Casimir bounds for Fe₄Ni₃ as a 7-site fragment of the square lattice

Sites 1, 3, 5, 7 are Fe³⁺ (s = 5/2); sites 2, 4, 6 are Ni²⁺ (s = 1). H = Σ J Sᵢ·Sⱼ over 8 bonds (model values, cm⁻¹):
J = 10 on 1–2, 1–4, 2–5, 3–4, 3–6, 4–5, 4–7, 6–7
Bound E₀, the lowest of its 34,992 energies, by splitting H into solvable pieces.

Bounds are rounded outwards (lower ones down, upper ones up). Gaps, the slack and its shares come from the printed numbers.

If H is a sum of pieces, E₀ is at least the sum of their lowest eigenvalues. S(A) sums the spins on the sites A, so S(A)² = Σ s(s+1) + 2Σ Sᵢ·Sⱼ. Two such spins of sizes a and b, coupled to c (written a ⊗ b → c), have S(A)·S(B) = [c(c+1) − a(a+1) − b(b+1)]/2. Images are under the 8 symmetries generated by (3 7) and (1 3)(2 6)(5 7).

Minimizing each bond, E₀ ≥ −8×10×1×(5/2 + 1) = −280. That would need S₄·S(1,3,5,7) = −4×3.5 = −14, below its minimum −11.

A star is a site with some of its neighbours. A linear program shares the couplings among stars:
  10 S₄·S(1,3,5,7) ≥ −10×1×(10 + 1) = −110
  10 S₂·S(1,5) ≥ −10×1×(5 + 1) = −60; likewise S₆·S(3,7)
So E₀ ≥ −110 − 2×60 = −230. Bicliques such as S(1,5)·S(2,4) gain nothing.

Any state's mean energy bounds E₀ from above. A collinear state with 2, 4, 6 down satisfies every bond and gives −8×25 = −200. In a coupled state Sᵢ acts as gᵢS(A) (projection theorem), with g = 1 at first. Joining A to B adds the energy K times the product S(A)·S(B), where K = Σ J gᵢgⱼ over the bonds between them:
  Align S(1,5) to 5: g = 1/2.
  Align S(3,7) to 5: g = 1/2.
  S(1,5) with S₂, 5 ⊗ 1 → 4: product (20 − 30 − 2)/2 = −6, K = 2×10×(1/2) = 10, energy −60; g scales by (30 − 6)/20 = 6/5 and −1/5.
  S(3,7) with S₆, 5 ⊗ 1 → 4: product (20 − 30 − 2)/2 = −6, K = 2×10×(1/2) = 10, energy −60; g scales by (30 − 6)/20 = 6/5 and −1/5.
  S(1,2,5) with S(3,6,7), 4 ⊗ 4 → 8: product (72 − 20 − 20)/2 = 16, K = 0, energy 0; g scales by 1/2 and 1/2.
  S(1,2,3,5,6,7) with S₄, 8 ⊗ 1 → 7: product (56 − 72 − 2)/2 = −9, K = 4×10×(3/10) = 12, energy −108.
So E₀ ≤ −2×60 − 108 = −228, with S = 7.

method | certified E₀ | relative gap to −228.359
8 bonds | ≥ −280.00 | 23%
+ 17 stars | ≥ −230.00 | 0.72%
+ 2 bicliques | ≥ −230.00 | 0.72%
+ mixtures of S(A)², S(B)², S(A)·S(B) (<0.1 s) | ≥ −230.00 | 0.72%
SDP, ⟨O†O⟩ ≥ 0 for O linear in the spins (7 moments, <0.1 s) | ≥ −334.67 | 47%
SDP, O quadratic (61 moments, <0.1 s) | ≥ −228.392 | 0.014%
collinear | ≤ −200.00 | 12%
coupled | ≤ −228.00 | 0.16%
diagonalization (blocks ≤ 571, 0.4 s) | −228.360 to −228.359 | 0

Uncertified ⟨Sᵢ·Sⱼ⟩, averaged over images, in the ground state (coupled state in brackets): −2.99 (−3.00) on 1–2, −2.72 (−2.70) on 1–4. The last split's slack, −228.359 + 230 = 1.641, divides among its pieces by how far their means in that state (from unrounded correlations) exceed their minima:
piece | mean | minimum | share with images
10 S₄·S(1,3,5,7) | −108.65 | −110 | 82%
10 S₂·S(1,5) | −59.856 | −60 | 18%

Diagonalization finds S = 7 for the ground state. It puts other total spins, led by 6, above −216.71, so at least 11.649 cm⁻¹ higher.